Bounds on the magnetization curve of the spin-1/2 Heisenberg antiferromagnet on the J₁–J₂ kagome lattice, J = (1, 1/4)

Spins 1/2 sit on the infinite J₁–J₂ kagome lattice. Its 2D cell has three sites (A1 to A3), and A2(1,−1) is A2 shifted by (1,−1) cells. Each cell's twelve bonds form two symmetry classes:
class 1, J₁ = 1: A1–A2, A1–A2(1,−1), A1–A3, A1–A3(0,−1), A2–A3, A2–A3(−1,0) (first neighbours, making a connected net)
class 2, J₂ = 1/4: A1–A2(1,0), A1–A2(0,−1), A1–A3(−1,0), A1–A3(1,−1), A2–A3(0,−1), A2–A3(−1,1) (second neighbours, making separate nets)
H = Σ J Sᵢ·Sⱼ − h Σ Sᶻᵢ counts each bond once, with ħ = 1. Bound the ground-state energy per site e at every h ≥ 0, and the field h* at which all spins become polarized.

Decimal bounds and ranges are rounded outwards (lower ends down, upper ends up). Gaps and the trial energy's size come from the rounded bounds.

Let c₁, c₂ be the mean of ⟨S·S⟩ over each class, and m that of ⟨Sᶻ⟩. Then e = 2c₁ + (1/2)c₂ − hm. A piece with total spin T has Tᶻ ≤ T, so any rising line under its levels, plotted against T, is an operator inequality in Tᶻ. Averaged over the piece's symmetry copies, it holds for these means in any state. S₁, S₂, … are a piece's spins as listed, and a sum of spins shares its letter with its quantum number.

The bond A1–A2 has levels −3/4, 1/4 at T = 0, 1, so c₁ ≥ max[−3/4, 2m − 3/4].
The bond A1–A2(1,0) likewise gives c₂ ≥ max[−3/4, 2m − 3/4].
(a) On the square pyramid {A1, A2, A2(1,−1), A3, A3(0,−1)}, K = S₂+S₃, L = S₄+S₅ and T = S₁+K+L give S₁·K + S₁·L + K·L = (1/2)T(T+1) − (1/2)L(L+1) − (1/2)K(K+1) − 3/8. Its lowest level for each T is −2, −1/2, 2 at T = 1/2, 3/2, 5/2, and Tᶻ averages to 5m. So
  6c₁ + 2c₂ ≥ max[−2, (15/2)m − 11/4, (25/2)m − 17/4].
(b) On the triangle {A1, A2, A3}, T = S₁+S₂+S₃ gives S₁·S₂ + S₁·S₃ + S₂·S₃ = (1/2)T(T+1) − 9/8. Its lowest level for each T is −3/4, 3/4 at T = 1/2, 3/2, and Tᶻ averages to 3m. So
  3c₁ ≥ max[−3/4, (9/2)m − 3/2].

Minimizing e under these, with c₁ ≤ 1/4, c₂ ≤ 1/4 and |m| ≤ 1/2, gives a broken line:
h | optimal c₁, c₂ | optimal m | e ≥
0 to 15/8 | −1/4, −1/4 | 1/10 | −5/8 − (1/10)h
15/8 to 21/8 | −1/4, 0 | 1/6 | −1/2 − (1/6)h
21/8 to 31/8 | −1/20, −1/10 | 3/10 | −3/20 − (3/10)h
above 31/8 | 1/4, 1/4 | 1/2 | 5/8 − (1/2)h
As e is concave in h, and its slope is at least −1/2, only the corners need proof, each by a positive combination of the inequalities:
  h = 0: e = (1/2)(3c₁ + c₂) + (1/2)c₁ ≥ −1/2 − 1/8 = −5/8
  h = 15/8: e = (1/8)(12c₁ + 4c₂ − 15m) + (1/2)c₁ ≥ −11/16 − 1/8 = −13/16
  h = 21/8: e = (1/8)(12c₁ + 4c₂ − 15m) + (1/4)(2c₁ − 3m) ≥ −11/16 − 1/4 = −15/16
  h = 31/8: e = (1/8)(12c₁ + 4c₂ − 25m) + (1/4)(2c₁ − 3m) ≥ −17/16 − 1/4 = −21/16

Trial states give upper bounds. In the cone state the spins have azimuth 0° at A1, 120° at A2, 240° at A3 in every cell, and one polar angle θ. So e ≤ −(5/16) sin²θ + (5/8) cos²θ − (1/2)h cos θ, which is least at cos θ = (4/15)h, up to 1.
State 1 has all spins up: c₁ = 1/4, c₂ = 1/4 and m = 1/2, so e ≤ 5/8 − (1/2)h.

The pieces are added one at a time below. Gaps are relative to 0.312, the size of the trial energy at h = 0. The last column is what the inequalities allow once e is at most the trial energy, before that is rounded.
h | e ≥ from bonds | with (a) | with (b) | e ≤ | gap | m over its saturated value
0 | −1.875 | −0.709 | −0.625 | −0.312 (cone) | 100% | ≤ 0.48
1 | −1.875 | −0.809 | −0.725 | −0.379 (cone) | 111% | ≤ 0.65
2 | −1.875 | −0.909 | −0.834 | −0.579 (cone) | 82% | ≤ 0.79
3 | −1.875 | −1.100 | −1.050 | −0.912 (cone) | 44% | 0.19 to 0.92

Above h = 31/8 the lower bound equals the polarized state's energy, so h* ≤ 31/8. The cone is lower than that state up to h = 15/4. So 3.750 ≤ h* ≤ 3.875.